Spin-polarized electrons in the n = 2 Landau level at ν = 2/3 with Thomas–Fermi repulsion: bounds in the thermodynamic limit

Spin-polarized electrons are restricted to the n = 2 Landau level of the infinite plane, at filling ν = 2/3. In units of the magnetic length ℓ and e²/ℓ, the potential's Fourier transform is 2πf(q)/q with f = q/(2 + q), the level's form factor is F(q) exp(−q²/4) with F = 1 − q² + (1/8) q⁴, and a uniform background cancels the q = 0 term. Bound e, the least energy per particle of a translation-invariant state.

Bounds are rounded outwards (lower ones down, upper ones up). Gaps come from the printed numbers.

A full level has the exchange energy −X, with X = ½∫ f F² exp(−q²/2) dq ≈ 0.115415 (rounded up), and uniform Hartree–Fock has e₀ = −νX ≈ −0.07694. Fourier components b_G of the local filling add Σ b_G² U(G)/(2ν), where U is the direct minus the exchange potential. These periodic states (the crystals are triangular), averaged over translations, bound e from above. Each shows its first shells with |b_G| > 0.002, with U at the unrounded G, and r collects the other shells and the rounding.
Stripes of wave number 1.05, G ≈ 1.05, 2.10, 4.20: e₀ + (3/4)·[2·0.276²·(−0.041) + 2·0.138²·(−0.016) + 2·0.069²·(−0.017) + r] ≤ −0.08217, with r ≈ 4×10⁻⁵.
Hole crystal, G ≈ 1.56, 2.69, 3.11: e₀ + (3/4)·[6·0.182²·(−0.013) + 6·0.055²·(−0.020) + 6·0.029²·(−0.018) + r] ≤ −0.079, with r ≈ 7×10⁻⁵.
Two-hole bubbles, G ≈ 1.10, 1.90, 2.20: e₀ + (3/4)·[6·0.172²·(−0.039) + 6·0.013²·(−0.011) + 6·0.021²·(−0.018) + r] ≤ −0.08277, with r ≈ −0.0008.
Three-hole bubbles, G ≈ 0.90, 1.56, 1.80: e₀ + (3/4)·[6·0.170²·(−0.037) + 6·0.006²·(−0.013) + 6·0.027²·(−0.010) + r] ≤ −0.08238, with r ≈ −0.0008.

The pair projector on relative angular momentum m has the Fourier transform 4π L_m(q²) exp(−q²/2), with Laguerre's L_m. A positive-definite interaction costs at least its Hartree energy less its self-energy, which for that projector is ν − (−1)^m per particle. Pairs with even m don't occur, so their energies can be changed freely, and the others can be lowered. So add any pair energies w_m with w_m ≤ 0 for odd m and P(q) = f F² + 2q Σ w_m L_m(q²) ≥ 0 for q ≥ 0. As hole pairs can't be negative, the number of pairs per particle at each odd m is also at least 2(2ν − 1)/ν = 1. Then e ≥ −X − (1/3) Σ_even w_m + (2/3) Σ_odd w_m.
With w₀, …, w₆ = −0.04243, 0, −0.02572, −0.00507, −0.03692, −0.00395, 0, Σ w_m L_m(x) = −0.11409 + 0.23408 x − 0.30195 x²/2! + 0.19225 x³/3! − 0.05667 x⁴/4! + 0.00395 x⁵/5!, at x = q². An exact root count shows P ≥ 0, with local minima of 1.2×10⁻⁶ at q ≈ 1.11, 0.00013 at q ≈ 2.49 and 0.024 at q ≈ 3.78. So e ≥ −0.115415 + (−1/3)·(−0.10507) + (2/3)·(−0.00902) ≥ −0.08641.
With w₀, …, w₈ = −0.04551, 0, −0.02695, −0.00659, −0.03872, −0.00514, −0.00079, 0, 0.00011, Σ w_m L_m(x) = −0.12359 + 0.25811 x − 0.33921 x²/2! + 0.22251 x³/3! − 0.06857 x⁴/4! + 0.00372 x⁵/5! + 0.00229 x⁶/6! − 0.00088 x⁷/7! + 0.00011 x⁸/8!, at x = q². An exact root count shows P ≥ 0, with local minima of 3.2×10⁻⁵ at q ≈ 1.15, 0.00043 at q ≈ 2.42 and 0.0020 at q ≈ 3.50. So e ≥ −0.115415 + (−1/3)·(−0.11186) + (2/3)·(−0.01173) ≥ −0.08595.

The table gives nearly the best such bound, with w_m to six places, as more m are used, so its rows are separate certificates that can beat the more coarsely rounded working above. It also describes the dual optimum (uncertified): the rings where P = 0, which carry all its structure factor, and its pairs per particle in each channel, which would be 4/3 without correlations.
m ≤ | e ≥ | gap | first rings, q | pairs, m = 1, 3, … | time
0 | −0.11542 | 560% | – | – | 40 ms
2 | −0.11542 | 560% | – | – | 0.1 s
4 | −0.11542 | 560% | – | – | 0.1 s
6 | −0.08640 | 62% | 1.11, 2.49, 3.79 | 1.32, 1.00, 1.00 | 0.3 s
8 | −0.08594 | 54% | 1.15, 2.42, 3.50 | 1.28, 1.00, 1.00, 1.55 | 0.3 s
12 | −0.08593 | 54% | 1.15, 2.42, 3.49 | 1.28, 1.00, 1.00, 1.57 | 0.4 s
20 | −0.08591 | 54% | 1.15, 2.41, 3.37 | 1.28, 1.00, 1.00, 1.63 | 0.4 s
32 | −0.08591 | 54% | 1.15, 2.39, 3.12 | 1.28, 1.00, 1.00, 1.68 | 1 s
So −0.08591 ≤ e ≤ −0.08277, with the lower bound from the row m ≤ 20, whose own certificate isn't printed. Gaps are shares of e₀ − (−0.08277) = 0.00583, and include the trial state's error.

Other fillings, with m ≤ 20:
ν | e ≥ | e ≤ | best state tried
1/6 | −0.03457 | −0.03198 | electron crystal
1/4 | −0.04590 | −0.04177 | two-electron bubbles
1/3 | −0.05640 | −0.05013 | two-electron bubbles
2/5 | −0.06454 | −0.05662 | three-electron bubbles
1/2 | −0.07385 | −0.06648 | stripes of wave number 1